Stretching zero-point energy of SeF₂

Consider the 2 bonds of SeF₂, leaving out all other motion: 1 and 2 are Se–F (1.747 Å, a = 1.82 Å⁻¹). With Δrᵢ a bond's extension and aᵢ its Morse parameter, let xᵢ = aᵢΔrᵢ ∈ ℝ, pᵢ = −i∂/∂xᵢ and yᵢ = 1 − exp(−xᵢ). Wilson's kinetic matrix and B3LYP/def2-TZVPP force constants, rounded and without couplings under 0.4%, give symmetric matrices g and f. In cm⁻¹, H = p·gp + y·fy, with

p·gp = 3.64(p₁² + p₂²) − 0.17p₁p₂,
y·fy = 31600(y₁² + y₂²) + 4000y₁y₂.

Bound its lowest eigenvalue E. All claims are about this model, not about experiment.

Bounds, including any figure marked "at least" or "at most", are rounded outwards (lower ones down, upper ones up); within lower bounds, ε and d·η/2 are rounded up, and the bonds' energies down. The percentages below come from the printed numbers.

Uncoupled, each bond would be a Morse oscillator with energy √(gᵢᵢfᵢᵢ) − gᵢᵢ/4, in all 2·338.2419 = 676.4838. Since |2gᵢⱼpᵢpⱼ| ≤ ε(gᵢᵢpᵢ² + gⱼⱼpⱼ²) for ε = |gᵢⱼ|/√(gᵢᵢgⱼⱼ), and likewise for f, paying for the cross terms leaves the shares (0.976, 0.976) of the gᵢᵢ and (0.936, 0.936) of the fᵢᵢ. So E ≥ 2·323.27 = 646.54, and with one quantum in bond 1 the next level is at least 1287.75.

Completing a square with any vector field F(x) gives p·gp ≥ div F − F·g⁻¹F. Take F = N(y − η) for a matrix N with diagonal d, so that div F = Σdᵢ(1 − yᵢ), and put η = f⁻¹d/2. What remains is a quadratic form, and

E ≥ tr N − d·η/2 whenever f − Nᵀg⁻¹N ⪰ 0.

For N = diag(332, 332) that matrix has the pivots 1300, 19.3, and E ≥ 664 − 1.65. The choice N = √(gf) makes the matrix vanish. Its trace is half the sum of the harmonic frequencies 664.1, 691.2, which before their rounding is at least 677.6667. It has d = (338.83, 338.83) and η = (0.00504, 0.00504), whose unrounded values give d·η/2 ≤ 1.7085. A rounded version that passes the test exactly is N = [338.83, 6.78; 6.78, 338.83], which gives 675.9515.

From above, take the product of exp(−bᵢ(1 − mᵢ)xᵢ + bᵢyᵢ), with b = (93.17, 93.17) and means ⟨y⟩ = m = (0.00505, 0.00505). Its energy is 337.426 (kinetic) + 337.452 (variances) + 1.714 (m·fm). Ritz's method multiplies it by polynomials in y. Each distance below is to the best opposite bound, 675.959456 or 675.959457, relative to the anharmonic correction 1.7085.

method | bound | distance | time
N diagonal | ≥ 662.35 | 797% | 20 ms
N full (4 entries) | ≥ 675.9582 | 0.074% | 2 ms
degree 0 (1 function) | ≤ 676.60 | 37% | 10 ms
degree 2 (6 functions) | ≤ 675.9625 | 0.18% | 10 ms
degree 4 (15 functions) | ≤ 675.959467 | 0.00064% | 10 ms
degree 6 (28 functions) | ≤ 675.959457 | 5.9×10⁻⁵% | 10 ms

Temple's inequality, with the variance 5.964×10⁻⁵ at degree 6 and the next level's bound 1287.75, gives E ≥ 675.959456. That beats the full N. So 675.959456 ≤ E ≤ 675.959457 for SeF₂, and the uncoupled value is too high by at least 0.52.

Relative to the diagonal, bonds 1 and 2 are coupled by −0.023 in g and 0.063 in f, and their y's have correlation −0.043 in the Ritz state. Ignoring it costs at most 14 from below (N diagonal) and at most 0.65 from above (a product).

Gaps and ratios use the printed bounds unless stated. Intermediate decimals and uncertified values are each rounded from full precision. The final lower bound is from Temple's inequality. The rounded N that is printed proves less.